Sums of squares for a spin-½ chain with XZX, XZ and X terms

Each site n ∈ ℤ has a spin ½, with Pauli matrices Xₙ, Yₙ, Zₙ, and

H = Σₙ [−XₙZₙ₊₁Xₙ₊₂ − 0.75 (XₙZₙ₊₁ + Xₙ)].

Bound the ground-state energy per site, e, by writing H as a constant plus squares.

Bounds are rounded outwards (lower ones down, upper ones up). Gaps come from the printed numbers.

Term by term, e ≥ −2.5. Anticommuting terms do better, with a term shared among its translates where that helps: (−X₁Z₂X₃ − 0.75X₂)² = 1.5625 and (−0.375X₁Z₂ − 0.375X₂Z₃)² = 0.28125, so e ≥ −1.25 − √0.28125 ≥ −1.781.

A square A†A has a nonnegative mean, and a Pauli string's lies in [−1, 1]. Write ≃ for equality once summed over translates.
A = 10 − 5X₃ − 2X₁Z₂ − 2X₂Z₃ − 6X₂Z₃X₄ has A†A = 169 − 100X₃ + 24X₄ − 40X₁Z₂ − 40X₂Z₃ + 20X₁Z₂X₃ − 120X₂Z₃X₄ ≃ 169 − 76X₁ − 80X₁Z₂ − 100X₁Z₂X₃.
The summand of H is then ≃ 0.009375 A†A − 1.584375 − 0.0375 X₁ − 0.0625 X₁Z₂X₃, so e ≥ −1.584375 − 0.0375 − 0.0625 = −1.684375.

A better choice:
B = 10 − 5X₃ − 2X₁Z₂ − 2X₂Z₃ − 6X₂Z₃X₄ has B†B = 169 − 100X₃ + 24X₄ − 40X₁Z₂ − 40X₂Z₃ + 20X₁Z₂X₃ − 120X₂Z₃X₄ ≃ 169 − 76X₁ − 80X₁Z₂ − 100X₁Z₂X₃.
C = 1 − X₂ − X₁Z₂X₃ has C†C = 3 − 2X₂ − 2X₁Z₂X₃ ≃ 3 − 2X₁ − 2X₁Z₂X₃.
The summand of H is then ≃ 0.009375 B†B + 0.01875 C†C − 1.640625 − 0.025 X₁Z₂X₃, so e ≥ −1.640625 − 0.025 = −1.665625.

Matrix-product states of bond dimension χ give e ≤ −1.639573 (χ = 2) and −1.639578 (χ = 4 to 32). From its unrounded means, the best has ⟨B†B⟩ = 1.65 and ⟨C†C⟩ = 0.214. With their weights these contribute 0.0155 + 0.0040 = 0.0195 to its excess of about 0.0260 over −1.665625, and the leftover strings the rest. The best product state found has −1.355776, which puts the correlation energy at about 0.283802. Gaps to −1.639578 below are fractions of that.

A semidefinite program finds the best squares built from all strings, of limited length, in a window of sites, with leftover terms of H bounded by their size:

most factors | most sites spanned | window | strings | e ≥ | gap | time
1 | 1 | 4 | 13 | −2.029 | 137% | 0.02 s
1 | 1 | 12 | 37 | −2.026 | 136% | 0.03 s
2 | 2 | 4 | 40 | −1.64015 | 0.20% | 0.04 s
2 | 2 | 10 | 112 | −1.639625 | 0.017% | 0.4 s
2 | 3 | 6 | 100 | −1.639586 | 0.0028% | 0.3 s
3 | 3 | 4 | 112 | −1.63990 | 0.11% | 0.2 s
3 | 3 | 6 | 208 | −1.639586 | 0.0028% | 2 s
2 | 3 | 10 | 184 | −1.639579 | 0.00035% | 2 s

So −1.639579 ≤ e ≤ −1.639578. The lower bound comes from the row (2, 3, 10), by a separate certificate that is not printed.

uncertified mean | best row's optimum | trial state
XₙZₙ₊₁Xₙ₊₂ | 0.739 | 0.739
XₙZₙ₊₁ | 0.547 | 0.547
Xₙ | 0.654 | 0.654